The dipole moment μ_z of H₂CBr from energy bounds alone

H₂CBr is planar (yz), with C–Br in that order along the twofold axis z. It has C–H = 1.09 Å, C–Br = 1.86 Å and ∠HCBr = 118°. Ĥ is the Coulomb Hamiltonian of 9 electrons (34 more are frozen) in 8 orbitals: 4b₂² 11a₁² 4b₁² 5b₂² 5b₁¹ of Hartree–Fock (ROHF) in cc-pVDZ, and the 3 virtual combinations closest to the STO-3G space. Its rounded integrals define a finite-basis problem, not the continuum one. Energies are in mEh, with totals counted from E(ROHF) = −2611.362 Eh. The spin-averaged Fock levels are 4b₂ −628 (52% on C), 11a₁ −535 (56% on Br), 4b₁ −444 (94% on Br), 5b₂ −412 (93% on Br), 5b₁ −123 (94% on C), 12a₁ 310 (52% on C), 13a₁ 584 (52% on H) and 6b₂ 668 (53% on H). Percentages are uncertified weights of orbitals on sets of like atoms and, below, of vectors in excitations i → a of the ROHF determinant (only the largest are listed).

ψ is the lowest of 580 ²B₁ states (in C₂v), and A is the dipole moment μ_z, Σqz over all charges q, about the centre of nuclear charge (in D). Operators are projected on these states. Enclose ⟨A⟩ in ψ from the concavity of the lowest energy of Ĥ + λA, using a sharp floor under the second level and these trial states, found anew at each λ in fixed orbitals: Ritz vectors in the Hartree–Fock determinant's Krylov spaces. Bounds are rounded outwards. Widths are taken from the printed bounds; other table entries, intermediate steps and diagnostics use unrounded values.

As exceptions, the worked example's bounds on ⟨A⟩, its δ, each λ* and ratios quoted in the text come from the printed numbers. The Ritz bound U is rounded up, and Temple's L down.

Shell by shell, ROHF gives −22.263 (frozen electrons) + 2×7.697 (4b₂) + 2×1.707 (11a₁) − 2×1.220 (4b₁) − 2×1.030 (5b₂) + 6.555 (5b₁) ≈ −1.40. A's spectrum lies between A₋ = −14.1 and A₊ = 50.7. With ψ as a trial state, the lowest ²B₁ level of Ĥ + λ(A + 1.4) obeys E₀(λ) ≤ E₀(0) + λ(⟨A⟩ + 1.4). So ⟨A⟩ is enclosed by a Ritz bound U ≥ E₀(0) and Temple's L = E − σ²/(β − E) ≤ E₀(±λ), where E and σ are a trial state's mean energy and spread. β is the second level (at λ = 0, 90% 4b₁ → 5b₁) rounded down, and is proved by an untimed Cholesky factorization after lifting the lowest state. λ is in mEh per D.

Krylov 4 (4 functions) has U = −32.55. At λ = 5, L = −32.305 − 15.654²/(252 + 32.305) ≈ −33.17, so ⟨A⟩ ≥ −1.4 + (−33.17 + 32.55)/5 ≈ −1.6. At λ = −5, L = −35.674 − 24.931²/(199 + 35.674) ≈ −38.33, so ⟨A⟩ ≤ −1.4 + (−32.55 + 38.33)/5 ≈ −0.2.
λ | E | σ | β | L | ⟨A⟩
−20 | −63.49 | 45.5 | 111 | −75.38 | ≤ 0.8
−10 | −41.81 | 31.3 | 171 | −46.42 | ≤ 0.0
−5 | −35.67 | 24.9 | 199 | −38.33 | ≤ −0.2
−2 | −33.45 | 21.2 | 216 | −35.25 | ≤ 0.0
−1 | −32.94 | 20.0 | 221 | −34.52 | ≤ 0.6
0 | −32.55 | 18.9 | 226 | −33.93 | –
1 | −32.28 | 17.8 | 232 | −33.49 | ≥ −2.4
2 | −32.12 | 17.0 | 237 | −33.20 | ≥ −1.8
5 | −32.31 | 15.7 | 252 | −33.17 | ≥ −1.6
10 | −34.76 | 18.4 | 276 | −35.85 | ≥ −1.8
20 | −47.59 | 33.4 | 319 | −50.65 | ≥ −2.4

Summed over excited states, the uncertified curvature −E₀″(0) is χ = 2×1.57²/260 (90% 4b₁ → 5b₁) + 2×5.16²/610 (92% 11a₁ → 12a₁) + 2×2.13²/774 (76% 5b₂ → 6b₂) + … ≈ 0.123. If the uncertainty δ = U − L(0) = 1.38 and χ stayed constant, ±λ would give a width of 2δ/λ + χλ, which is least, 1.2, at λ* = √(2.76/0.123) ≈ 4.7. Of the actual 1.4, rounding aside, about 48% comes from curvature, 39% from the errors of L and the rest from the error of U. Upper bounds E cannot replace L: doing so at λ = ±0.5 would claim [−1.098, −1.041], and miss the true −1.005.

For each trial space, trying round λ in a range set by λ*, the excitation gap and A's spread, and with the width in units of 0.396, the distance from ROHF's −1.401 to the uncertified true −1.005:
trial | dimension | ms each | δ | λ* | best λ tried | lower | upper | width
ROHF | 1 | <0.1 | 220 | 60 | 50, −20 | −9 | 29 | 96
Krylov 2 | 2 | 0.9 | 15 | 16 | ±10 | −3.1 | 2.5 | 14
Krylov 4 | 4 | 2 | 1.4 | 4.7 | ±5 | −1.6 | −0.2 | 3.5
Krylov 6 | 6 | 2 | 0.68 | 3.3 | ±5 | −1.38 | −0.45 | 2.3
Krylov 8 | 8 | 3 | 0.15 | 1.6 | ±2 | −1.19 | −0.77 | 1.1
Krylov 12 | 12 | 4 | 0.0090 | 0.38 | ±0.5 | −1.054 | −0.955 | 0.25
Krylov 16 | 16 | 5 | 0.00026 | 0.065 | ±0.05 | −1.014 | −0.996 | 0.045

From Krylov 4 to Krylov 16, δ shrinks 5400-fold and the width 78-fold. The ROHF value, −1.4012, is first excluded by Krylov 6, and Krylov 16 proves that correlation in this space raises ⟨A⟩ by 0.387 to 0.406 D. ⟨A⟩ is negative, as Krylov 4 is the first to prove. Of the uncertified shift, 0.396, changes of occupation (chiefly 4b₂ −0.014, 11a₁ −0.025, 12a₁ +0.023, 13a₁ +0.008 and 6b₂ +0.011) supply 0.133. The other 0.263 is off-diagonal, A_pq times the density matrix, with its largest terms from 4b₁–5b₁ (2×2.28×0.0372 ≈ 0.17) and 11a₁–12a₁ (2×3.89×0.0104 ≈ 0.081).

Varying C–H, with new orbitals but λ kept near its best value above, Krylov 16 gives:
C–H | ROHF value | β − U | δ | λ | lower | upper
0.90 Å | −1.43 | 259 | 0.00083 | ±0.1 | −1.050 | −1.021
1.09 Å | −1.4 | 259 | 0.00026 | ±0.05 | −1.014 | −0.996
1.30 Å | −1.28 | 261 | 6.5×10⁻⁵ | ±0.05 | −0.8669 | −0.8572
1.50 Å | −1.08 | 264 | 0.00011 | ±0.05 | −0.603 | −0.590
1.70 Å | −0.83 | 261 | 8.5×10⁻⁵ | ±0.05 | −0.205 | −0.192

So ⟨A⟩ rises at each step from 0.90 Å to 1.70 Å.